A spin-8 Bose gas with collision energies 4, 9, 8, 0, 5, 5, 1, 7, 3: bounds for all particle numbers

N bosons of spin f = 8 share one spatial mode, so each has 17 states. With n_F the number of pairs of total spin F = 0, 2, 4, 6, 8, 10, 12, 14, 16,
H = 4 n₀ + 9 n₂ + 8 n₄ + 5 n₈ + 5 n₁₀ + n₁₂ + 7 n₁₄ + 3 n₁₆.
Bound the ground-state energy E_N for every N, and the energy per pair e = lim 2E_N/N².

Bounds are rounded outwards (lower ones down, upper ones up), and the certificate's constant and x_F terms down. Gaps and percentages come from the printed numbers, and pair fractions are rounded to sum to 1.

The energy per pair is linear in the fractions x_F of pairs with each F, and any condensate bounds it from above. In one Zeeman state the x_F are squared Clebsch–Gordan coefficients, and the energies are about 3 for |8⟩, 4.935 for |7⟩, 3.306 for |6⟩, 3.972 for |5⟩, 4.139 for |4⟩, 3.286 for |3⟩, 4.204 for |2⟩, 4.565 for |1⟩ and 4.359 for |0⟩. The lowest has x = (0, 0, 0, 0, 0, 0, 0, 0, 1). Among all superpositions of two Zeeman states, the following have the two lowest interior minima. The state √p |7⟩ + √(1 − p) |−3⟩ has at most (153/31) p² + 3.2862 (1 − p)² + 4.8430 p(1 − p), which is at most 3.065 at p = 0.256. The state √p |7⟩ + √(1 − p) |5⟩ has at most (153/31) p² + 3.9717 (1 − p)² + 4.0364 p(1 − p), which is at most 3.189 at p = 0.401. A search over all 17 amplitudes finds nothing below the best of these, so e ≤ 3.000, with x ≈ (0, 0, 0, 0, 0, 0, 0, 0, 1.000).

For k = 1, …, 16, the rank-k multipole's square, N + 2 Σ R_k(F) n_F with the 6j symbol R_k(F) = 17{8 8 F; 8 8 k}, isn't negative. So G_k = Σ R_k(F) x_F ≥ −1/(N − 1), which tends to 0. Minimizing over the x_F under such conditions bounds e from below. Start from e ≥ 0 at x₆ = 1, and each time impose the violated one that gains most. Only the closest runners-up are named, and bounds come from the unrounded minima.
1. G₇ = (−511290 x₀ − 27807 x₂ + 214705 x₄ − 106035 x₆ − 79875 x₈ + 162565 x₁₀ − 159159 x₁₂ + 200265 x₁₄ + 16900 x₁₆)/511290 is −0.207 there. Imposing G₇ ≥ 0 gives e ≥ 1.973, at x₆ ≈ 0.605 and x₁₀ ≈ 0.395. In its place, G₁ (which was −0.71) would give 0.894, G₁₃ (which was −0.20) would give 0.877 and G₁₂ (which was −0.21) would give 0.689.
2. G₉ = (−17480 x₀ + 5175 x₂ + 690 x₄ − 3915 x₆ + 5084 x₈ − 5309 x₁₀ + 5110 x₁₂ + 2761 x₁₄ + 64 x₁₆)/17480 is −0.255 there. Imposing G₉ ≥ 0 gives e ≥ 2.690, at x₆ ≈ 0.073, x₁₂ ≈ 0.045 and x₁₆ ≈ 0.882. In its place, G₁₀ (which was −0.10) would give 2.456, G₆ (which was −0.10) would give 2.268 and G₄ (which was −0.17) would give 2.254.
3. G₁₃ ≈ −x₀ + 0.3969 x₂ − 0.095 x₄ − 0.202 x₆ + 0.354 x₈ + 0.202 x₁₀ + 0.0282 x₁₂ + 0.001 x₁₄ + 5×10⁻⁶ x₁₆ is −0.0135 there. Imposing G₁₃ ≥ 0 gives e ≥ 2.721, at x₆ ≈ 0.065, x₁₀ ≈ 0.052, x₁₂ ≈ 0.093 and x₁₆ ≈ 0.790. In its place, G₁₂ (which was −0.011) would give 2.705.
All 16 now hold. As Σ x_F = 1,
4 x₀ + 9 x₂ + 8 x₄ + 5 x₈ + 5 x₁₀ + x₁₂ + 7 x₁₄ + 3 x₁₆ ≥ 2.7218 + 8.131 G₇ + 2.545 G₉ + 2.306 G₁₃ + 14.2602 x₀ + 5.0516 x₂ + 1.9824 x₄ + 1.9919 x₈ + 0.689 x₁₄,
so for every N, 2.7218 N(N − 1) − 12.982 N ≤ 2E_N ≤ 3 N(N − 1). This certificate is rounded.

Unrounded, the best condensate has, for k ≤ 8, G₁ ≈ 0.89, G₂ ≈ 0.70, G₃ ≈ 0.49, G₄ ≈ 0.30, G₅ ≈ 0.17, G₆ ≈ 0.079, G₇ ≈ 0.033, G₈ ≈ 0.012. Its excess of 0.2782 over 2.7218 comes from the certificate's terms (multiplier times value in the unrounded state), led by 8.131·0.0331 for G₇ (97%) and 2.545·0.00366 for G₉ (3%).

Any q of the bosons have at least the q-particle ground energy, so that energy per pair also bounds e. It can be taken for the plain H, or after subtracting the best multiples of the G_k.
q | levels | e ≥, plain | e ≥, with G_k | gap | time
2 | 9 | 0.000 | 2.721 | 24% | 3 ms
3 | 41 | 1.006 | 2.721 | 24% | 0.2 s
4 | 177 | 1.804 | 2.739 | 22% | 0.7 s
Gaps are shares of 638/153 − 3.000, the gain over the mean pair energy. So 2.739 ≤ e ≤ 3.000, with the lower bound from the row q = 4, whose own certificate isn't printed.

At finite N, the bounds on E_N are:
N | ≥ (same certificate) | ≥ (linear program at this N) | ≤ (diagonalization) | ≤ (condensate)
4 | −9.7 | 2.8 | 10.9 | 18.0
5 | −5.3 | 6.1 | 21.3 | 30.0
6 | 1.8 | 12.0 | 33.2 | 45.0
8 | 24.2 | 28.4 | 71.3 | 84.0